The equation of state of the attractive Hubbard model on a chain with triangles, four-rings and four sites per cell

Spin-½ electrons move on an infinite one-dimensional lattice with sites A, B, C and D in each cell. Each cell's bonds, with the far end's cell offset in brackets, are of four types:
  α: A–B, A–D(1)
  β: B–C, C–D(1)
  γ: B–D
  δ: C–D, C–B(1)
Coordination numbers are 2 for A, and 4 for B, C and D.

  H = −Σ_bonds t T_ij + Σ_sites U d_i,

with T_ij = Σ_σ (c†_iσ c_jσ + h.c.), n_i = n_i↑ + n_i↓ and d_i = n_i↑ n_i↓. Here t = 1 and U = −1. Let e(n) be the ground-state energy per site at n electrons per site. What do bounds on it prove about the chemical potential, the charge gap at n = 1/4 and phase separation?

Bounds are rounded outwards (lower ones down, upper ones up), and the lines' intercepts down; a tiny safety margin can shift even round values. Percentages come from the printed numbers.

Lower bounds come from Anderson's argument. In a symmetry-averaged state equivalent terms have equal means, so one cell of H − μ Σ n_i has the same mean as any cluster operator h with the same total coefficient for each type of term. That mean is at least the lowest level of h over all particle numbers. The equivalent sites are B ~ D. The coefficients are optimized on the sites A0 B0 C0 D0, and then on C0 A1 B1 C1 D1 B2 C2 D2, there with T_ij and S_i·S_j allowed on further pairs (S_i the spin at i), in 7 s a point. Sites are named by position, so B1 is site B of cell 1. Upper bounds are from matrix-product states of bond dimension up to 56. The gap between the two is given relative to the energy that the upper bound gains over uncorrelated sites, filled at random so as to minimize just the on-site terms.

At n = 1/4, with sites numbered from 1 as listed, the coefficients on four sites, at μ = −3.86, round to
  h = −2 T_12 − 2 T_23 − T_24 − 2 T_34 − d_1 − 1.19 d_2 − 0.81 d_4 − d_3 + 3.86 n_1 + 4.43 n_2 + 3.29 n_4 + 3.86 n_3.
With 0, 1, 2, … electrons the lowest levels are about 0.000, 0.16, 0.006, 2.77, 5.11, 10.02, 14.60, 20.97, 26.88. The proved minimum gives e ≥ [−0.0001 − 3.86]/4 ≥ −0.966. A separate certificate, not shown, has less rounded coefficients, and its own minimum over all particle numbers gives −0.965.

The table's other lower bounds, including all those on 8 sites, come from separate certificates that are not shown. Unless stated otherwise, what follows uses the better lower bound in each row. Each certificate holds at every density, as a line of slope μ below e(n).
n | lower bound, 4 sites | lower bound, 8 sites | upper bound | uncorrelated sites | gap | the better bound's line
1/8 | −0.483 | −0.472 | −0.458 | −0.063 | 3.5% | −0.001 − 3.774n
1/4 | −0.965 | −0.922 | −0.869 | −0.125 | 7.1% | −0.214 − 2.834n
1/2 | −1.929 | −1.470 | −1.394 | −0.250 | 6.6% | −0.877 − 1.186n
3/4 | −2.253 | −1.747 | −1.661 | −0.375 | 6.7% | −0.987 − 1.014n
1 | −2.571 | −1.917 | −1.843 | −0.500 | 5.5% | −1.506 − 0.411n
5/4 | −2.262 | −1.885 | −1.805 | −0.625 | 6.8% | −2.519 + 0.507n
3/2 | −1.943 | −1.709 | −1.670 | −0.750 | 4.2% | −3.047 + 0.892n
13/8 | −1.707 | −1.574 | −1.525 | −0.813 | 6.9% | −3.474 + 1.169n
7/4 | −1.472 | −1.426 | −1.382 | −0.875 | 8.7% | −3.502 + 1.186n
Exactly, e(0) = 0 and e(2) = −1.

Since e is convex, its slopes on either side of n lie between those of any chords to a lower and a higher density. The best chords give:
  n = 1/8: μ ≥ (−0.472 − 0)/0.125 ≥ −3.78 and μ ≤ (−0.869 + 0.472)/0.125 ≤ −3.17
  n = 1/4: μ ≥ (−0.922 − 0)/0.25 ≥ −3.69 and μ ≤ (−1.394 + 0.922)/0.25 ≤ −1.88
  n = 1/2: μ ≥ (−1.470 + 0.869)/0.25 ≥ −2.41 and μ ≤ (−1.661 + 1.470)/0.25 ≤ −0.76
  n = 3/4: μ ≥ (−1.747 + 1.394)/0.25 ≥ −1.42 and μ ≤ (−1.843 + 1.747)/0.25 ≤ −0.38
  n = 1: μ ≥ (−1.917 + 1.661)/0.25 ≥ −1.03 and μ ≤ (−1.805 + 1.917)/0.25 ≤ 0.45
  n = 5/4: μ ≥ (−1.885 + 1.843)/0.25 ≥ −0.17 and μ ≤ (−1.670 + 1.885)/0.25 ≤ 0.86
  n = 3/2: μ ≥ (−1.709 + 1.805)/0.25 ≥ 0.38 and μ ≤ (−1.382 + 1.709)/0.25 ≤ 1.31
  n = 13/8: μ ≥ (−1.574 + 1.670)/0.125 ≥ 0.76 and μ ≤ (−1 + 1.574)/0.375 ≤ 1.54
  n = 7/4: μ ≥ (−1.426 + 1.670)/0.25 ≥ 0.97 and μ ≤ (−1 + 1.426)/0.25 ≤ 1.71
The charge gap at n = 1/4, the jump of the slope, is at most −1.88 + 3.69 = 1.81. Chords cannot show that it is positive.

If two densities coexist, e is linear between them. That rules out these pairs, and any that enclose them:
  1/8 and 1/2: mixed with weights 2/3 and 1/3, they have energy at least −0.805, but e(1/4) ≤ −0.869;
  1/4 and 3/4: mixed with weights 1/2 and 1/2, they have energy at least −1.335, but e(1/2) ≤ −1.394;
  3/4 and 5/4: mixed with weights 1/2 and 1/2, they have energy at least −1.816, but e(1) ≤ −1.843;
  1 and 13/8: mixed with weights 1/5 and 4/5, they have energy at least −1.643, but e(3/2) ≤ −1.670;
  5/4 and 7/4: mixed with weights 1/2 and 1/2, they have energy at least −1.656, but e(3/2) ≤ −1.670;
  3/2 and 2: mixed with weights 1/2 and 1/2, they have energy at least −1.355, but e(7/4) ≤ −1.382.

At a given μ the density minimizes e − μn. A line a + sn and a trial value Φ of e − μn then require a + (s − μ)n ≤ Φ.
  At μ = −3 the state with n = 1/4 reaches −0.119, so n ≥ (−0.119 + 0.001)/(−3.774 + 3) ≥ 0.15 and n ≤ (−0.119 + 0.877)/(−1.186 + 3) ≤ 0.42.
  At μ = −2 the state with n = 1/2 reaches −0.394, so n ≥ (−0.394 + 0.001)/(−3.774 + 2) ≥ 0.22 and n ≤ (−0.394 + 0.877)/(−1.186 + 2) ≤ 0.60.
  At μ = −1 the state with n = 3/4 reaches −0.911, so n ≥ (−0.911 + 0.214)/(−2.834 + 1) ≥ 0.38 and n ≤ (−0.911 + 1.506)/(−0.411 + 1) ≤ 1.02.
  At μ = 0 the state with n = 1 reaches −1.843, so n ≥ (−1.843 + 0.987)/(−1.014) ≥ 0.84 and n ≤ (−1.843 + 2.519)/0.507 ≤ 1.34.